Ground-space overlaps and the gap of a qubit chain with a matrix-product ground state

On an infinite chain with the states |0⟩, |1⟩, Ω has amplitudes ⋯A(s₁)A(s₂)⋯, where
A(0) = [[1,−1], [−2,1]]
A(1) = [[0,1], [−1,1]]
In H = Σhᵢ, each h projects 3 adjacent sites on the kernel of their density matrix in Ω. Bound the bulk gap Δ.

All bounds are rounded outwards (lower ones down, upper ones up). Percentages come from the printed bounds.

The entries of A(s₁)A(s₂)A(s₃) give the 3-site states that occur in Ω:
(1,1): 7|000⟩ + 2|001⟩ + |010⟩ − 4|100⟩ − |101⟩ − 3|110⟩ − |111⟩
(1,2): −5|000⟩ + |001⟩ − |010⟩ + |011⟩ + 3|100⟩ − |101⟩ + 2|110⟩
(2,1): −10|000⟩ − 3|001⟩ + |010⟩ + |011⟩ − 7|100⟩ − 2|101⟩ − |110⟩
(2,2): 7|000⟩ − |001⟩ − 2|011⟩ + 5|100⟩ − |101⟩ + |110⟩ − |111⟩
They span 4 of 8 dimensions. Products of length 2 span all 2×2 matrices and 3 sites have exactly 4 zero-energy states. So on any longer stretch those differ only by their end indices, and Ω is the infinite chain's only one.

Lower bounds. Let εₘ be the least nonzero level of m consecutive terms with open ends. Terms more than 2 apart commute, so their products are ≥ 0, and ‖h‖ ≤ 1. Squaring the block and adding its translates, as Knabe did, then gives Δ ≥ (mεₘ − 2²)/(m − 2). Gosset and Mozgunov's weights j(m + 1 − j) on the terms give (225/196)(ε₈ − 8/15) at m = 8. A semidefinite program also finds a γ for which H² − γH splits into positive m-term pieces and positive distant products, so Δ ≥ γ.
m | largest matrix | εₘ ≥ | Knabe | Gosset–Mozgunov | unknowns in the program | γ | seconds
3 | 32 | 0.7486 | none | none | 78 | 0.66915 | 0.03
4 | 64 | 0.7218 | none | none | 406 | 0.669443 | 0.2
5 | 128 | 0.7068 | none | none | – | not run | 0.01
6 | 256 | 0.6974 | 0.0461 | none | – | not run | 0.04
7 | 512 | 0.6912 | 0.167 | 0.0558 | – | not run | 0.3
8 | 1024 | 0.6869 | 0.2492 | 0.176 | – | not run | 1

The transfer map E(X) = ΣA(s)XA(s)ᵀ is [[1,−1,−1,2], [−2,1,1,0], [−2,1,1,0], [5,−3,−3,2]] on X₁₁,X₁₂,X₂₁,X₂₂. From (x + 1)x²(x − 6) = 0 its top eigenvalue is λ = 6, with left eigenvector L = [[8,−5], [−5,4]] and right R = [[2,−1], [−1,4]]. The next in modulus is −1, so the correlation length is 0.558.

Inner products of n-site ground states are entries of Eⁿ:
E²: [[15,−9,−9,6], [−6,4,4,−4], [−6,4,4,−4], [27,−17,−17,14]]
E³: [[81,−51,−51,42], [−42,26,26,−20], [−42,26,26,−20], [165,−103,−103,82]]
E⁴: [[495,−309,−309,246], [−246,154,154,−124], [−246,154,154,−124], [987,−617,−617,494]]
E⁵: [[2961,−1851,−1851,1482], [−1482,926,926,−740], [−1482,926,926,−740], [5925,−3703,−3703,2962]]
They fix δ = ‖G_XY G_YZ − G_XYZ‖, where G projects on the zero-energy states of adjacent stretches X, Y, Z. Following Fannes, Nachtergaele and Werner, cover the chain by blocks XY of m terms, s = |X| = |Z| sites apart. Each is at least εₘ(1 − G), and those projectors add up to an operator with gap at least 1 − 2δ. Averaging over the s placements gives Δ ≥ (s/m)εₘ(1 − 2δ):
3+2+3 sites: δ ≤ 0.168, Δ ≥ (3/3)·0.7486·0.664 ≥ 0.497
3+3+3 sites: δ ≤ 0.0279, Δ ≥ (3/4)·0.7218·0.9442 ≥ 0.511
4+3+4 sites: δ ≤ 0.0279, Δ ≥ (4/5)·0.7068·0.9442 ≥ 0.533
4+4+4 sites: δ ≤ 0.00465, Δ ≥ (4/6)·0.6974·0.9907 ≥ 0.460
5+4+5 sites: δ ≤ 0.00464, Δ ≥ (5/7)·0.6912·0.99072 ≥ 0.489
5+5+5 sites: δ ≤ 0.000772, Δ ≥ (5/8)·0.6869·0.998456 ≥ 0.428
Nachtergaele's martingale method instead sorts an excitation by the leftmost site Z at which it leaves the ground space. If YZ has n sites and m terms, X is infinite and δ√n < 1, then Δ ≥ εₘ(1 − δ√n)²/m:
∞+4+1 sites: δ ≤ 0.00494, δ√5 ≤ 0.012, Δ ≥ 0.7486·0.988²/3 ≥ 0.243
∞+5+1 sites: δ ≤ 0.000822, δ√6 ≤ 0.003, Δ ≥ 0.7218·0.997²/4 ≥ 0.179
∞+6+1 sites: δ ≤ 0.000137, δ√7 ≤ 0.001, Δ ≥ 0.7068·0.999²/5 ≥ 0.141
∞+7+1 sites: δ ≤ 0.000023, δ√8 ≤ 0.001, Δ ≥ 0.6974·0.999²/6 ≥ 0.116
∞+8+1 sites: δ ≤ 0.000004, δ√9 ≤ 0.001, Δ ≥ 0.6912·0.999²/7 ≥ 0.0985
∞+9+1 sites: δ ≤ 0.000001, δ√10 ≤ 0.001, Δ ≥ 0.6869·0.999²/8 ≥ 0.0856

One site has density matrix [[17,1], [1,1]]/18. A single mode Σₓe^(ikx)(Oₓ − ⟨O⟩)Ω is orthogonal to Ω, so Δ is at most its energy f/S, where f and S are the Fourier sums over all x of ⟨O₀†HOₓ⟩ and of the connected Cₓ = ⟨O₀†Oₓ⟩. Leaving out each O that repeats a bound:
O | ⟨O⟩ | C₀, C₁, C₂ | f | k | S | Δ ≤
|0⟩⟨0| | 17/18 | 17/324, 2/81, 1/324 | 0.1006 + (672/7565) cos k + 0.008408 cos 2k | 0 | 3/28 | 1.85
|0⟩⟨1| | 1/18 | 17/324, −5/648, 25/1296 | 486/7565 + (112/7565) cos k + 0.0334 cos 2k | π | 37/324 | 0.726
|1⟩⟨0| | 1/18 | 305/324, −5/648, 25/1296 | 1.1766 + 0.42928 cos k − 0.00021134 cos 2k | π | 325/324 | 0.745
Optimizing a plane wave of one tensor that replaces the A's on 1, 2, 3, 4, 5, 6 sites (4, 8, 16, 32, 64, 128 parameters, 0.1 s) gives Δ ≤ 0.669445, 0.669444, 0.669444, 0.669444, 0.669444, 0.669444 at k = π.

So 0.669443 ≤ Δ ≤ 0.669444, a width of under 0.001% of the upper bound. Overlapping blocks reach 80% of the upper bound, and the martingale method 36%.